Building a superpotential for the field of a Gaussian charge, one function at a time

In the continuum in three dimensions, H = −½∇² + V(r) in atomic units, with V(r) = −erf(0.25r)/r. Bound the lowest level E with ℓ = 0 and with ℓ = 1 by factorizing H. Errors are relative to the binding energy.

Bounds are rounded outwards (lower ones down, upper ones up). Errors come from the printed numbers, unless stated otherwise.

For ℓ = 0 and any φ(r), let A = d/dr − 1/r + φ. On reduced radial functions H = ½A†A + L, where L = V + ½(φ′ + 2φ/r − φ²), so E ≥ inf L (Barta), as A†A ≥ 0. If the solution of Au = 0 has a finite norm and energy, it gives the upper bound ⟨L⟩. Maximizing inf L is a convex problem. Of 27 candidate terms, each step adds the one that does best and can be rounded and proved in interval arithmetic, with near ties going to the shorter formula. A few of the others, picked by rank, are compared with it, using unrounded and uncertified optima. The tables give each step's bounds, L at a few radii, and the time to round and prove the lower bound. Errors are measured from the middle of the node count's interval.

1. Alone, r/√(25 + r²) leaves an error of 2.8%. Using r/(25 + r²) instead would make it 4.3 times as large, and using r e^(−0.2r) instead would make it 4.5 times as large. With φ = 0.48r/√(25 + r²), L = −erf(0.25r)/r + 0.72/√(25 + r²) − 0.1152r²/(25 + r²) − 0.24r²/(25 + r²)^(3/2) ≥ −0.158, tightest at r ≈ 4.3. Here u = r exp(−0.48√(25 + r²)).
2. Adding r e^(−0.04r²) removes 69% of the error. That gain would be 82% as large with r/(25 + r²), under 1% with 1/√r and under 1% with a constant. With φ = 0.519r/√(25 + r²) − 0.014r e^(−0.04r²), L = −erf(0.25r)/r − 0.021e^(−0.04r²) + 0.00056r²e^(−0.04r²) + 0.7785/√(25 + r²) − 0.000098r²e^(−0.08r²) + 0.007266r²e^(−0.04r²)/√(25 + r²) − 0.1346805r²/(25 + r²) − 0.2595r²/(25 + r²)^(3/2) ≥ −0.155, tightest at r ≈ 3.5 and 11. Here u = r exp(−0.519√(25 + r²) − 0.175e^(−0.04r²)).
3. Adding r/√(4 + r²) removes 50% of the error. That gain would be 80% as large with r/(4 + r²), under 1% with 1/√r and under 1% with a constant. With φ = 0.547r/√(25 + r²) − 0.01r e^(−0.04r²) − 0.028r/√(4 + r²), φ′ = 13.675/(25 + r²)^(3/2) + 0.0004(2r² − 25)e^(−0.04r²) − 0.112/(4 + r²)^(3/2) and L ≥ −0.15431, tightest at r ≈ 3.9 and 11.
4. Adding r/(4 + r²) removes 75% of the error. That gain would be 88% as large with r e^(−0.25r²). With φ = 0.7r/√(25 + r²) − 0.0057r e^(−0.04r²) − 0.1887r/√(4 + r²) + 0.192r/(4 + r²), φ′ = 17.5/(25 + r²)^(3/2) + 0.000228(2r² − 25)e^(−0.04r²) − 0.7548/(4 + r²)^(3/2) − 0.192(2 + r)(r − 2)/(4 + r²)² and L ≥ −0.1538, tightest at r ≈ 4.3 and 9.9.
5. Adding r e^(−0.25r²) removes 75% of the error. That gain would be 38% as large with r/√(1 + r²). With φ = 0.667r/√(25 + r²) − 0.004r e^(−0.04r²) − 0.1503r/√(4 + r²) + 0.1023r/(4 + r²) + 0.00582r e^(−0.25r²), φ′ = 16.675/(25 + r²)^(3/2) + 0.00016(2r² − 25)e^(−0.04r²) − 0.6012/(4 + r²)^(3/2) − 0.1023(2 + r)(r − 2)/(4 + r²)² + 0.00291(2 − r²)e^(−0.25r²) and L ≥ −0.153675, tightest at r ≈ 0.79, 2.4 and 4.9.

A validated node count gives −0.153632290 < E < −0.153632289.
step | lower | error | upper | error | L(0.7) | L(2.4) | L(4.2) | L(6.6) | L(10) | time
1 | −0.158 | 2.8% | −0.153552 | 0.052% | −0.1398 | −0.1515 | −0.1579 | −0.1532 | −0.1449 | 20 ms
2 | −0.155 | 0.89% | −0.1536297 | 0.0017% | −0.1483 | −0.1537 | −0.1545 | −0.1528 | −0.1548 | 50 ms
3 | −0.15431 | 0.44% | −0.15363158 | 0.00046% | −0.15317 | −0.15302 | −0.15427 | −0.15331 | −0.15427 | 80 ms
4 | −0.1538 | 0.11% | −0.153632229 | 0.000039% | −0.15197 | −0.15361 | −0.15380 | −0.15348 | −0.15380 | 90 ms
5 | −0.153675 | 0.028% | −0.153632266 | 0.000015% | −0.153672 | −0.153674 | −0.153649 | −0.153547 | −0.153666 | 0.2 s

Refitting without one term multiplies the final unrounded error by 74 (r/√(25 + r²)), 5.7 (r e^(−0.04r²)), 13 (r/√(4 + r²)), 5.4 (r/(4 + r²)) and 4.0 (r e^(−0.25r²)). At step 4 the dual optimum (uncertified), the lowest-energy distribution that these terms can't rule out, puts probabilities 0.222, 0.653 and 0.125 at r ≈ 1.77, 4.41 and 9.89. Its ⟨r⟩ ≈ 4.51 and ⟨V⟩ ≈ −0.202 compare with the true 4.45 and −0.202.

For ℓ = 1, L = V + ½(φ′ + 4φ/r − φ²).

1. Alone, r/√(25 + r²) leaves an error of 1.6%. Using r e^(−0.1r) instead would make it 1.2 times as large, and using r/(100 + r²) instead would make it 1.7 times as large. With φ = 0.428r/√(25 + r²), L = −erf(0.25r)/r + 1.07/√(25 + r²) − 0.091592r²/(25 + r²) − 0.214r²/(25 + r²)^(3/2) ≥ −0.0944, tightest at r ≈ 5.5. Here u = r² exp(−0.428√(25 + r²)).
2. Adding r/(100 + r²) removes 57% of the error. That gain would be 36% as large with r e^(−0.5r). With φ = 0.2r/√(25 + r²) + 3.884r/(100 + r²), L = −erf(0.25r)/r + 0.5/√(25 + r²) − 0.02r²/(25 + r²) + 9.71/(100 + r²) − 0.1r²/(25 + r²)^(3/2) − 0.7768r²/((100 + r²)√(25 + r²)) − 11.426728r²/(100 + r²)² ≥ −0.09355, tightest at r ≈ 5.5. Here u = r² (100 + r²)^(−1.942) exp(−0.2√(25 + r²)).
3. Adding r/√(4 + r²) removes 41% of the error. That gain would be 93% as large with r e^(−0.2r). With φ = 0.33r/√(25 + r²) + 2.18r/(100 + r²) − 0.0245r/√(4 + r²), φ′ = 8.25/(25 + r²)^(3/2) − 2.18(10 + r)(r − 10)/(100 + r²)² − 0.098/(4 + r²)^(3/2) and L ≥ −0.09329, tightest at r ≈ 5.6 and 9.6.

A validated node count gives −0.09291510 < E < −0.09291509.
step | lower | error | upper | error | L(2) | L(4.4) | L(6.8) | L(10) | L(20) | time
1 | −0.0944 | 1.6% | −0.092897 | 0.019% | −0.0797 | −0.0934 | −0.0938 | −0.0928 | −0.0941 | 30 ms
2 | −0.09355 | 0.68% | −0.092869 | 0.050% | −0.08913 | −0.09335 | −0.09352 | −0.09315 | −0.07814 | 40 ms
3 | −0.09329 | 0.40% | −0.0929089 | 0.0067% | −0.09000 | −0.09297 | −0.09319 | −0.09328 | −0.08588 | 70 ms

At step 2 the dual optimum (uncertified), the lowest-energy distribution that these terms can't rule out, puts probabilities 0.41 and 0.59 at r ≈ 4.9 and 8.1. Its ⟨r⟩ ≈ 6.79 and ⟨V⟩ ≈ −0.149 compare with the true 7.16 and −0.149.

These factorizations alone put the excitation energy between 0.06034 and 0.06077.